Adding strictly correlated electrons to 11 sites of a triangular lattice

A finite lattice model has any number of electrons, at most one per site. Along two unit vectors at 60°, the sites are A (1,0), B (2,0), C (2,1), D (3,1), E (0,2), F (7,0), G (7,1), H (8,1), J (5,2), K (6,2), L (7,2):

  A B         F
     C D       G H
  E         J K L

The Coulomb pair energy 60/r is rounded to w = 60, 35, 30, 23, 17, 15, 14, 13, 12, 11, 11, 10, 10, 9, 9, 8, 8 at squared distances r² = 1, 3, 4, 7, 13, 16, 19, 21, 25, 28, 31, 36, 39, 43, 49, 52, 57. For 0 ≤ x ≤ 0.9 the mean occupations are ρ = A 0.4, B 0.5, C 0.4, D 0.1 + x, E x, F 0.9, G 0.7, H 0.8, J 0.5, K 0.5, L 0.6. A plan is a mixture of configurations (lists of occupied sites) with these means, and V(x) is the least mean repulsion of any plan.

The pair energies are
   B  C  D  E  F  G  H  J  K  L
A 60 35 23 35 10  9  8 11 10  8
B    60 35 30 12 11  9 14 11 10
C       60 35 13 12 10 17 13 11
D          23 17 15 12 23 17 13
E             10  9  8 12 10  9
F                60 35 30 35 30
G                   60 35 60 60
H                      23 35 60
J                         60 30
K                            60

Lower bounds. For a potential u on the sites, let c be the least of repulsion minus summed u over the 2048 configurations. Averaging over a plan gives V(x) ≥ c + Σ u_i ρ_i(x), a line of slope u_D + u_E. Each u below is optimal at the stated x, and a configuration that attains c is in brackets.
1. At x = 0, u = (72, 90, 95, 96, 67, 159, 218, 179, 129, 171, 185) has c = 405 − 894 = −489 (ACFGHK) and Σuρ = 821.3 + 163x, so V ≥ 332.3 + 163x.
2. At x = 0.9, u = (130, 146, 181, 172, 131, 180, 236, 193, 156, 191, 202) has c = 679 − 1414 = −735 (ACDEFGHK) and Σuρ = 990.9 + 303x, so V ≥ 255.9 + 303x.
3. Lines 1 and 2 cross at x ≈ 0.55, where u = (89, 109, 140, 142, 91, 169, 226, 186, 142, 179, 193) has c = 371 − 959 = −588 (ACFGJL) and Σuρ = 895.7 + 233x, so V ≥ 307.7 + 233x.
4. Lines 1 and 3 cross at x ≈ 0.35, where u = (89, 108, 118, 119, 90, 169, 227, 187, 140, 180, 194) has c = 371 − 937 = −566 (ACFGJL) and Σuρ = 885.7 + 209x, so V ≥ 319.7 + 209x.
5. Lines 2 and 3 cross at x = 0.74, where u = (109, 124, 159, 150, 110, 170, 226, 184, 145, 181, 193) has c = 376 − 1007 = −631 (ACDFGL) and Σuρ = 921.4 + 260x, so V ≥ 290.4 + 260x.
6. Lines 1 and 4 cross at x ≈ 0.27, where u = (73, 92, 102, 103, 74, 159, 217, 177, 129, 169, 184) has c = 371 − 864 = −493 (ACFGJL) and Σuρ = 822.3 + 177x, so V ≥ 329.3 + 177x.
7. Lines 3 and 4 cross at x = 0.5, where u = (88, 108, 138, 140, 90, 169, 226, 186, 141, 179, 193) has c = 371 − 955 = −584 (ACFGJL) and Σuρ = 893.3 + 230x, so V ≥ 309.3 + 230x.
8. Lines 3 and 5 cross at x ≈ 0.64, where u = (96, 111, 146, 148, 97, 170, 226, 186, 144, 180, 193) has c = 561 − 1165 = −604 (ACDFGHL) and Σuρ = 904.9 + 245x, so V ≥ 300.9 + 245x.
9. Lines 2 and 5 cross at x ≈ 0.80, where u = (129, 145, 180, 171, 130, 179, 235, 192, 155, 191, 202) has c = 497 − 1226 = −729 (ACDEFGL) and Σuρ = 986.6 + 301x, so V ≥ 257.6 + 301x.
10. Lines 1 and 6 cross at x ≈ 0.21, where u = (73, 91, 97, 98, 69, 159, 217, 177, 129, 170, 184) has c = 405 − 893 = −488 (ACFGHK) and Σuρ = 819.8 + 167x, so V ≥ 331.8 + 167x.
11. Lines 4 and 7 cross at x ≈ 0.50, where u = (88, 108, 119, 120, 90, 169, 227, 187, 141, 180, 194) has c = 371 − 938 = −567 (ACFGJL) and Σuρ = 886.3 + 210x, so V ≥ 319.3 + 210x.
12. Lines 3 and 8 cross at x ≈ 0.57, where u = (93, 109, 144, 146, 95, 170, 227, 187, 144, 181, 194) has c = 371 − 972 = −601 (ACFGJL) and Σuρ = 904.3 + 241x, so V ≥ 303.3 + 241x.
13. Lines 1 and 10 cross at x ≈ 0.13, where u = (72, 90, 96, 97, 68, 159, 217, 178, 129, 170, 184) has c = 405 − 892 = −487 (ACFGHK) and Σuρ = 819.2 + 165x, so V ≥ 332.2 + 165x.

Upper bounds. At both ends, and wherever the highest line changes, a plan attains it:
x = 0: 0.3 ACFGHK + 0.2 BFGJL + 0.2 BFHJL + 0.1 ADFHKL + 0.1 BGHJL + 0.1 CFGHK costs 0.3·405 + 0.2·292 + 0.2·253 + 0.1·373 + 0.1·312 + 0.1·333 = 332.3.
Lines 1 and 13, x = 0.1/2 = 0.05: 0.2 ACFGHK + 0.2 BFGJL + 0.2 BFHJL + 0.1 ACGHJL + 0.1 CFGHK + 0.05 ADFGHK + 0.05 ADFHKL + 0.05 BDFHKL + 0.05 BEFGHK costs 0.2·405 + 0.2·292 + 0.2·253 + 0.1·389 + 0.1·333 + 0.05·406 + 0.05·373 + 0.05·391 + 0.05·395 = 340.45.
Lines 13 and 10, x = 0.4/2 = 0.2: 0.2 ACFHJL + 0.2 BEFGHK + 0.1 ACGHJL + 0.1 ADFGHK + 0.1 BDFGHK + 0.1 BDFHKL + 0.1 BFGJL + 0.1 CFGJL costs 0.2·331 + 0.2·395 + 0.1·389 + 0.1·406 + 0.1·424 + 0.1·391 + 0.1·292 + 0.1·298 = 365.2.
Lines 10 and 6, x = 2.5/10 = 0.25: 0.25 BEFGHK + 0.2 ACFHJL + 0.15 BDFGHK + 0.1 ACFGJL + 0.1 ADGHJL + 0.1 BDFHKL + 0.1 CFGJL costs 0.25·395 + 0.2·331 + 0.15·424 + 0.1·371 + 0.1·390 + 0.1·391 + 0.1·298 = 373.55.
Lines 6 and 4, x = 9.6/32 = 0.3: 0.2 ACFGJL + 0.2 BDFGHK + 0.1 ACFHJL + 0.1 ACGHJL + 0.1 BDFHKL + 0.1 BEFGHK + 0.1 BEFHJL + 0.1 DEFGHK costs 0.2·371 + 0.2·424 + 0.1·331 + 0.1·389 + 0.1·391 + 0.1·395 + 0.1·322 + 0.1·406 = 382.4.
Lines 4 and 11, x = 0.4: 0.2 ACFGJL + 0.2 BDFGHK + 0.1 ACFHJL + 0.1 ACGHJL + 0.1 BDEFGHK + 0.1 BDEFHKL + 0.1 BEFHJL + 0.1 DEFGHK costs 0.2·371 + 0.2·424 + 0.1·331 + 0.1·389 + 0.1·514 + 0.1·481 + 0.1·322 + 0.1·406 = 403.3.
Lines 11 and 7, x = 10/20 = 0.5: 0.3 BDEFGHK + 0.2 ACFGJL + 0.1 ACFHJL + 0.1 ADGHJL + 0.1 BDEFHKL + 0.1 BDFGHK + 0.1 CEFHJL costs 0.3·514 + 0.2·371 + 0.1·331 + 0.1·390 + 0.1·481 + 0.1·424 + 0.1·333 = 424.3.
Lines 7 and 3, x = 1.6/3 = 8/15: 11/30 BDEFGHK + 0.2 ACFGJL + 0.1 ACFHJL + 0.1 BDEFHKL + 1/15 ADGHJL + 1/15 CEFHJL + 1/30 ADFHJL + 1/30 BDGHJL + 1/30 CDFGHK costs (11/30)·514 + 0.2·371 + 0.1·331 + 0.1·481 + (1/15)·390 + (1/15)·333 + (1/30)·333 + (1/30)·410 + (1/30)·454 = 12959/30.
Lines 3 and 12, x = 4.4/8 = 0.55: 0.35 BDEFGHK + 0.2 ACFGJL + 0.1 ACFHJL + 0.1 BDEFHKL + 0.05 ADFHJL + 0.05 ADGHJL + 0.05 BDEGHJL + 0.05 CDFGHK + 0.05 CEFHJL costs 0.35·514 + 0.2·371 + 0.1·331 + 0.1·481 + 0.05·333 + 0.05·390 + 0.05·501 + 0.05·454 + 0.05·333 = 435.85.
Lines 12 and 8, x = 2.4/4 = 0.6: 0.4 BDEFGHK + 0.2 ACFGJL + 0.1 ACFHJL + 0.1 ADFHJL + 0.1 BDEGHJL + 0.1 CDEFHKL costs 0.4·514 + 0.2·371 + 0.1·331 + 0.1·333 + 0.1·501 + 0.1·516 = 447.9.
Lines 8 and 5, x = 10.5/15 = 0.7: 0.4 BDEFGHK + 0.2 ACFGJL + 0.1 ACDFHJL + 0.1 ADEFHJL + 0.1 BDEGHJL + 0.1 CDEFHKL costs 0.4·514 + 0.2·371 + 0.1·479 + 0.1·430 + 0.1·501 + 0.1·516 = 472.4.
Lines 5 and 9, x = 32.8/41 = 0.8: 0.4 BDEFGHK + 0.2 ACDFHJL + 0.1 ACEFGJL + 0.1 ADEFGJL + 0.1 BDEGHJL + 0.1 CDEFHKL costs 0.4·514 + 0.2·479 + 0.1·481 + 0.1·472 + 0.1·501 + 0.1·516 = 498.4.
Lines 9 and 2, x = 1.7/2 = 0.85: 0.3 BDEFGHK + 0.15 ACDFHJL + 0.1 ACDEFHKL + 0.1 ADEFGJL + 0.1 BDEGHJL + 0.1 CDEFGHK + 0.05 ACEFGJL + 0.05 BDEFGJL + 0.05 BDEFHJL costs 0.3·514 + 0.15·479 + 0.1·645 + 0.1·472 + 0.1·501 + 0.1·549 + 0.05·481 + 0.05·488 + 0.05·445 = 513.45.
x = 0.9: 0.2 BDEFGHK + 0.1 ACDEFGHK + 0.1 ACDEFHKL + 0.1 ACDFHJL + 0.1 ADEFGJL + 0.1 BDEFGJL + 0.1 BDEFHJL + 0.1 BDEGHJL + 0.1 CDEFGHK costs 0.2·514 + 0.1·679 + 0.1·645 + 0.1·479 + 0.1·472 + 0.1·488 + 0.1·445 + 0.1·501 + 0.1·549 = 528.6.
Mixing neighbouring plans attains it in between, so V is exact throughout. Its greatest sag below its end-to-end chord is 17.06, and relative to that the largest gap was 80% with 2 lines, 21% with 3, 16% with 4, 5.2% with 5 to 7, 2.1% with 8 or 9 and 0.88% with 10 to 12.

At a kink two potentials are optimal, so their difference stops a combination of counts n from fluctuating:
x | slope | in every optimal plan
0.05 | 163 → 165 | n(CDE) − n(GHKL) = −2
0.2 | 165 → 167 | n(ABCDE) − n(H) = 1
0.25 | 167 → 177 | 5n(CDE) + n(B) − n(K) = 5, and also n(CDE) = 1
0.3 | 177 → 209 | 16n(ABCDE) + 11n(JK) + 10n(FGHL) = 73, and also n(ABCDE) = 2
0.4 | 209 → 210 | n(CDJ) − n(A) = 1
0.5 | 210 → 230 | 20n(D) + 19n(C) − n(GHKL) = 17, and also n(CD) = 1
8/15 | 230 → 233 | 2n(CD) + n(ABEJ) = 4
0.55 | 233 → 241 | 4n(ACDE) + 2n(JK) + n(FGHL) = 13, and also n(ACDE) = 2
0.6 | 241 → 245 | 3n(A) + 2n(BCDE) − n(GHKL) = 3, and also n(AE) = 1
0.7 | 245 → 260 | 13n(ABCE) + 2n(D) + n(JK) − 2n(H) = 27, and also n(ABCE) = 2
0.8 | 260 → 301 | 21n(BCD) + 20n(AE) + 10n(JK) + 9n(FGL) + 8n(H) = 98, and also n(AEH) = 2
0.85 | 301 → 303 | n(ABCDEFGHJ) = 6
For any bias b between 260 and 301, V(x) − bx is least at x = 0.8. Of the slope's overall rise of 140, the kinks where the total number is sharp carry 32 at x = 0.3 (six electrons) and 41 at x = 0.8 (seven electrons).